Slowest relaxation of a stirred mixture of 4 species

N particles react by
2A ⇌ 2B, k = 8 forward, 2 back
A + C ⇌ B + C, k = 2 forward, 1 back
A + C ⇌ B + D, k = 6 forward, 1 back
A + D ⇌ B + C, k = 2 forward, 3 back
2C ⇌ 2D, k = 18 forward, 2 back
C + D ⇌ 2D, k = 6 forward, 2 back
at rates k·nn′/N, or k·n(n − 1)/N for like reactants. Bound the master equation's least nonzero decay rate Δ, over all compositions, as N → ∞.

All bounds are rounded outwards (lower ones down, upper ones up). The percentage width comes from the printed bounds.

Write dp/dt = −Hp/N. Detailed balance holds at A:B:C:D = 1:2:1:3, so H is similar to a sum of positive terms hᵢⱼ, one for each pair of particles. It conserves n(C) + n(D). Two particles: H = [[16,−4], [−16,4]] on AA,BB; H = [[8,0,−1,−1], [0,2,−3,0], [−2,−2,4,0], [−6,0,0,1]] on AC,AD,BC,BD; H = [[36,0,−4], [0,6,−4], [−36,−6,8]] on CC,CD,DD; and H = 0 on any other pair. So a pair term has norm at most 40.525.

Upper bounds. The fractions obey a′ = −16a² − 8ac − 2ad + 4b² + 4bc + bd, b′ = 16a² + 8ac + 2ad − 4b² − 4bc − bd, c′ = −6ac + 2ad − 3bc + bd − 36c² − 6cd + 6d², d′ = 6ac − 2ad + 3bc − bd + 36c² + 6cd − 6d². Near an equilibrium, linear observables are eigenfunctions up to an error of order 1/√N, so each nonzero eigenvalue x of the linearized dynamics is at least Δ. Among the species present, its matrix is minus the Jacobian. For absent species it is instead minus the rate matrix of one such particle in that background, which counts as lost when a reaction leaves two of them. A search for equilibria with low x gave these examples. By composition A:B:C:D,
1:2:0:0 has [[32,−16,0,0], [−32,16,0,0], [0,0,12,−4], [0,0,−12,4]]/3, x²(3x − 16)(x − 16) = 0, so Δ ≤ 16/3.
0:0:1:3 has [[14,−7,0,0], [−14,7,0,0], [0,0,90,−30], [0,0,−90,30]]/4, x²(4x − 21)(x − 30) = 0, so Δ ≤ 21/4.
1:2:6:18 has [[116,−58,0,0], [−116,58,0,0], [0,0,552,−184], [0,0,−552,184]]/27, x²(9x − 58)(27x − 736) = 0, so Δ ≤ 58/9.
1:2:1:3 has [[46,−23,0,0], [−46,23,0,0], [0,0,102,−34], [0,0,−102,34]]/7, x²(7x − 69)(7x − 136) = 0, so Δ ≤ 69/7.
1:2:2:6 has [[60,−30,0,0], [−60,30,0,0], [0,0,192,−64], [0,0,−192,64]]/11, x²(11x − 90)(11x − 256) = 0, so Δ ≤ 90/11.

Lower bounds. H² sums products of pair terms that coincide (≥ 0), share one particle (T) or are disjoint (R ≥ 0). If T + tR ≥ κH for n particles and some fixed t, averaging over the n-subsets of N particles gives T + tR(n − 3)/(N − 3) ≥ κH(N − 2)/(n − 2). For large N the left side is at most H², so Δ ≥ κ/(n − 2). For n = 3, κ is the least generalized eigenvalue away from the zero mode. On the classes of connected states on which H acts:
AAA,ABB: H = [[48,−4], [−48,4]], T = [[1536,−128], [−1536,128]], κ = 32
AAB,BBB: H = [[16,−12], [−16,12]], T = [[128,−96], [−128,96]], κ = 8
AAC,AAD,ABC,ABD,BBC,BBD: H = [[32,0,−1,−1,−4,0], [0,20,−3,0,0,−4], [−4,−4,12,0,−2,−2], [−12,0,0,3,−6,0], [−16,0,−2,−2,12,0], [0,−16,−6,0,0,6]], T = [[640,0,−24,−18,−88,2], [0,136,−54,0,6,−18], [−96,−72,80,4,−8,−2], [−216,0,12,16,−6,0], [−352,8,−8,−2,96,0], [24,−72,−6,0,0,18]], 105κ⁵ − 3869κ⁴ + 44443κ³ − 198089κ² + 315372κ − 72000 = 0, κ = 0.2720
ACC,ACD,ADD,BCC,BCD,BDD: H = [[52,0,−4,−2,−1,0], [0,16,−4,−6,−1,−2], [−36,−6,12,0,−3,0], [−4,−2,0,44,0,−4], [−12,−2,−4,0,11,−4], [0,−6,0,−36,−6,10]], T = [[1284,4,−76,−168,−42,12], [24,164,−56,−252,9,−6], [−684,−84,72,108,−9,24], [−336,−84,24,612,4,−36], [−504,18,−12,24,80,−28], [216,−18,48,−324,−42,34]], κ = −2.880
CCC,CCD,CDD,DDD: H = [[108,0,−4,0], [0,48,−4,−12], [−108,−12,20,−12], [0,−36,−12,24]], T = [[7776,0,−336,48], [0,1224,−120,−288], [−9072,−360,672,−216], [1296,−864,−216,456]], 5κ³ − 572κ² + 17220κ − 149760 = 0, κ = 16.07
That proves nothing.
For n = 4, t = 1, κ is the least generalized eigenvalue away from the zero mode. On the classes of connected states on which H acts:
AAAA,AABB,BBBB: H = [[96,−4,0], [−96,20,−24], [0,−16,24]], T + R = [[7680,−384,96], [−9216,768,−576], [1536,−384,480]], κ² − 100κ + 1536 = 0, κ = 50 − 2√241
AAAB,ABBB: H = [[48,−12], [−48,12]], T + R = [[1920,−480], [−1920,480]], κ = 40
the 8 states connected to AAAC: κ = 0.8347
the 9 states connected to AACC: κ = −0.7757
the 8 states connected to ACCC: κ = 4.383
CCCC,CCCD,CCDD,CDDD,DDDD: H = [[216,0,−4,0,0], [0,126,−4,−12,0], [−216,−18,68,−12,−24], [0,−108,−24,42,−24], [0,0,−36,−18,48]], T + R = [[38880,0,−960,48,96], [0,12744,−528,−1440,384], [−51840,−2376,4800,−576,−1440], [5184,−12960,−1152,2904,−1248], [7776,2592,−2160,−936,2208]], κ = 40.43
That proves nothing.

Lower bounds on Δ as n grows. Knabe's version uses only the n-particle gap ε and the pair term's norm, and the other columns are κ/(n − 2):
n | largest matrix | gap ε of H ≥ | Knabe (ε − 40.525)/(n − 2) | t = 0 | t = 1 | t = 100 | seconds
3 | 6 | 0.9465 | none | fails (≈ −2.9) | fails (≈ −2.9) | fails (≈ −2.9) | 0.02
4 | 9 | 1.415 | none | fails (≈ −0.89) | fails (≈ −0.39) | 0.461 | 0.04
5 | 12 | 1.887 | none | fails (≈ −0.14) | 0.413 | 0.467 | 0.06
7 | 20 | 2.831 | none | 0.424 | 0.457 | 0.470 | 0.1
10 | 36 | 4.249 | none | 0.463 | 0.463 | 0.471 | 0.1
15 | 72 | 6.61 | none | 0.466 | 0.467 | 0.471 | 0.4
25 | 182 | 11.33 | none | 0.469 | 0.469 | 0.471 | 2

So 0.471 ≤ Δ ≤ 21/4, a width of 91% of the upper bound. A worst state (uncertified) at n = 25, t = 100 has mean composition 32:64:1:3%, against 0:0:25:75% for the best equilibrium above.